The equation of state of the ionic Hubbard model on a chain with triangles and three sites per cell

Spin-½ electrons move on an infinite one-dimensional lattice with sites A, B and C in each cell. Each cell's bonds, with the far end's cell offset in brackets, are of four types:
  α: A–B, A–C
  β: B–C
  γ: B–B(1), C–C(1)
  δ: B–C(1)
Coordination numbers are 2 for A, and 5 for B and C.

  H = −Σ_bonds t T_ij + Σ_sites [U d_i + ε n_i],

with T_ij = Σ_σ (c†_iσ c_jσ + h.c.), n_i = n_i↑ + n_i↓ and d_i = n_i↑ n_i↓. Here t = 1 and U = 6; ε = 1 on A; ε = −1 on B and C. Let e(n) be the ground-state energy per site at n electrons per site. What do bounds on it prove about the chemical potential, the charge gap at n = 2/3 and phase separation?

Bounds are rounded outwards (lower ones down, upper ones up), the lines' intercepts down, trial values Φ up and the exact e(2) in the safe direction. Percentages come from the printed numbers.

Lower bounds come from Anderson's argument. In a symmetry-averaged state equivalent terms have equal means, so one cell of H − μ Σ n_i has the same mean as any cluster operator h with the same total coefficient for each type of term. That mean is at least the lowest level of h over all particle numbers. The equivalent sites are B ~ C. The coefficients are optimized on the sites A0 B0 C0 C1, and then on B0 A1 B1 C1 A2 B2 C2 C3, there with T_ij and S_i·S_j allowed on further pairs (S_i the spin at i), in 7 s a point. Sites are named by position, so B1 is site B of cell 1. Upper bounds are from matrix-product states of bond dimension up to 56. The gap between the two is given relative to the energy that the upper bound gains over uncorrelated sites, filled at random so as to minimize just the on-site terms.

At n = 2/3, with sites numbered from 1 as listed, the coefficients on four sites, at μ = 1.16, round to
  h = −0.61 T_12 − 1.39 T_13 − T_23 − 2 T_34 − T_24 + 6 d_1 + 2.32 d_2 + 6.23 d_3 + 3.45 d_4 − 0.16 n_1 − 1.45 n_2 − 1.89 n_3 − 0.98 n_4.
With 0, 1, 2, … electrons the lowest levels are about 0.00, −4.56, −8.042, −8.044, −7.87, −6.38, −3.48, 2.08, 9.04. The proved minimum gives e ≥ [−8.0436 + 1.16 × 2]/3 ≥ −1.908.

The table's other lower bounds, including all those on 8 sites, come from separate certificates that are not shown. Unless stated otherwise, what follows uses the better lower bound in each row. Each certificate holds at every density, as a line of slope μ below e(n).
n | lower bound, 4 sites | lower bound, 8 sites | upper bound | uncorrelated sites | gap | the better bound's line
1/6 | −0.887 | −0.856 | −0.812 | −0.167 | 6.8% | −0.069 − 4.725n
1/3 | −1.631 | −1.418 | −1.335 | −0.333 | 8.3% | −0.738 − 2.04n
1/2 | −2.090 | −1.593 | −1.512 | −0.500 | 8.0% | −1.607 + 0.028n
2/3 | −1.908 | −1.526 | −1.477 | −0.667 | 6.0% | −2.105 + 0.868n
5/6 | −1.694 | −1.338 | −1.263 | −0.500 | 9.8% | −2.567 + 1.474n
1 | −1.339 | −1.028 | −0.949 | −0.333 | 13% | −3.539 + 2.511n
4/3 | 0.236 | 0.490 | 0.569 | 1.333 | 10% | −7.088 + 5.683n
5/3 | 2.580 | 2.655 | 2.693 | 3.000 | 12% | −8.99 + 6.987n
11/6 | 3.930 | 3.941 | 3.960 | 4.167 | 9.2% | −10.884 + 8.086n
Exactly, e(0) = 0 and e(2) = 16/3.

Since e is convex, its slopes on either side of n lie between those of any chords to a lower and a higher density. The best chords give:
  n = 1/6: μ ≥ (−0.856 − 0)/(1/6) ≥ −5.14 and μ ≤ (−1.335 + 0.856)/(1/6) ≤ −2.87
  n = 1/3: μ ≥ (−1.418 + 0.812)/(1/6) ≥ −3.64 and μ ≤ (−1.512 + 1.418)/(1/6) ≤ −0.56
  n = 1/2: μ ≥ (−1.593 + 1.335)/(1/6) ≥ −1.55 and μ ≤ (−1.477 + 1.593)/(1/6) ≤ 0.70
  n = 2/3: μ ≥ (−1.526 + 1.512)/(1/6) ≥ −0.09 and μ ≤ (−1.263 + 1.526)/(1/6) ≤ 1.58
  n = 5/6: μ ≥ (−1.338 + 1.477)/(1/6) ≥ 0.83 and μ ≤ (−0.949 + 1.338)/(1/6) ≤ 2.34
  n = 1: μ ≥ (−1.028 + 1.263)/(1/6) ≥ 1.41 and μ ≤ (0.569 + 1.028)/(1/3) ≤ 4.80
  n = 4/3: μ ≥ (0.490 + 0.949)/(1/3) ≥ 4.31 and μ ≤ (2.693 − 0.490)/(1/3) ≤ 6.61
  n = 5/3: μ ≥ (2.655 − 0.569)/(1/3) ≥ 6.25 and μ ≤ (3.960 − 2.655)/(1/6) ≤ 7.83
  n = 11/6: μ ≥ (3.941 − 2.693)/(1/6) ≥ 7.48 and μ ≤ (5.334 − 3.941)/(1/6) ≤ 8.36
The charge gap at n = 2/3, the jump of the slope, is at most 1.58 + 0.09 = 1.67. Chords cannot show that it is positive.

If two densities coexist, e is linear between them. That rules out these pairs, and any that enclose them:
  0 and 1/3: mixed with weights 1/2 and 1/2, they have energy at least −0.709, but e(1/6) ≤ −0.812;
  1/6 and 1/2: mixed with weights 1/2 and 1/2, they have energy at least −1.225, but e(1/3) ≤ −1.335;
  1/3 and 2/3: mixed with weights 1/2 and 1/2, they have energy at least −1.472, but e(1/2) ≤ −1.512;
  1/2 and 5/6: mixed with weights 1/2 and 1/2, they have energy at least −1.466, but e(2/3) ≤ −1.477;
  5/6 and 4/3: mixed with weights 2/3 and 1/3, they have energy at least −0.729, but e(1) ≤ −0.949;
  1 and 5/3: mixed with weights 1/2 and 1/2, they have energy at least 0.813, but e(4/3) ≤ 0.569;
  4/3 and 11/6: mixed with weights 1/3 and 2/3, they have energy at least 2.790, but e(5/3) ≤ 2.693;
  5/3 and 2: mixed with weights 1/2 and 1/2, they have energy at least 3.994, but e(11/6) ≤ 3.960.

At a given μ the density minimizes e − μn. A line a + sn and a trial value Φ of e − μn then require a + (s − μ)n ≤ Φ.
  At μ = −2 the state with n = 1/3 reaches −0.668, so n ≥ (−0.668 + 0.069)/(−4.725 + 2) ≥ 0.21 and n ≤ (−0.668 + 1.607)/(0.028 + 2) ≤ 0.47.
  At μ = 0.5 the state with n = 2/3 reaches −1.810, so n ≥ (−1.810 + 1.607)/(0.028 − 0.5) ≥ 0.43 and n ≤ (−1.810 + 2.567)/(1.474 − 0.5) ≤ 0.78.
  At μ = 3 the state with n = 1 reaches −3.949, so n ≥ (−3.949 + 2.567)/(1.474 − 3) ≥ 0.90 and n ≤ (−3.949 + 7.088)/(5.683 − 3) ≤ 1.17.
  At μ = 5.5 the state with n = 4/3 reaches −6.764, so n ≥ (−6.764 + 3.539)/(2.511 − 5.5) ≥ 1.07 and n ≤ (−6.764 + 8.990)/(6.987 − 5.5) ≤ 1.50.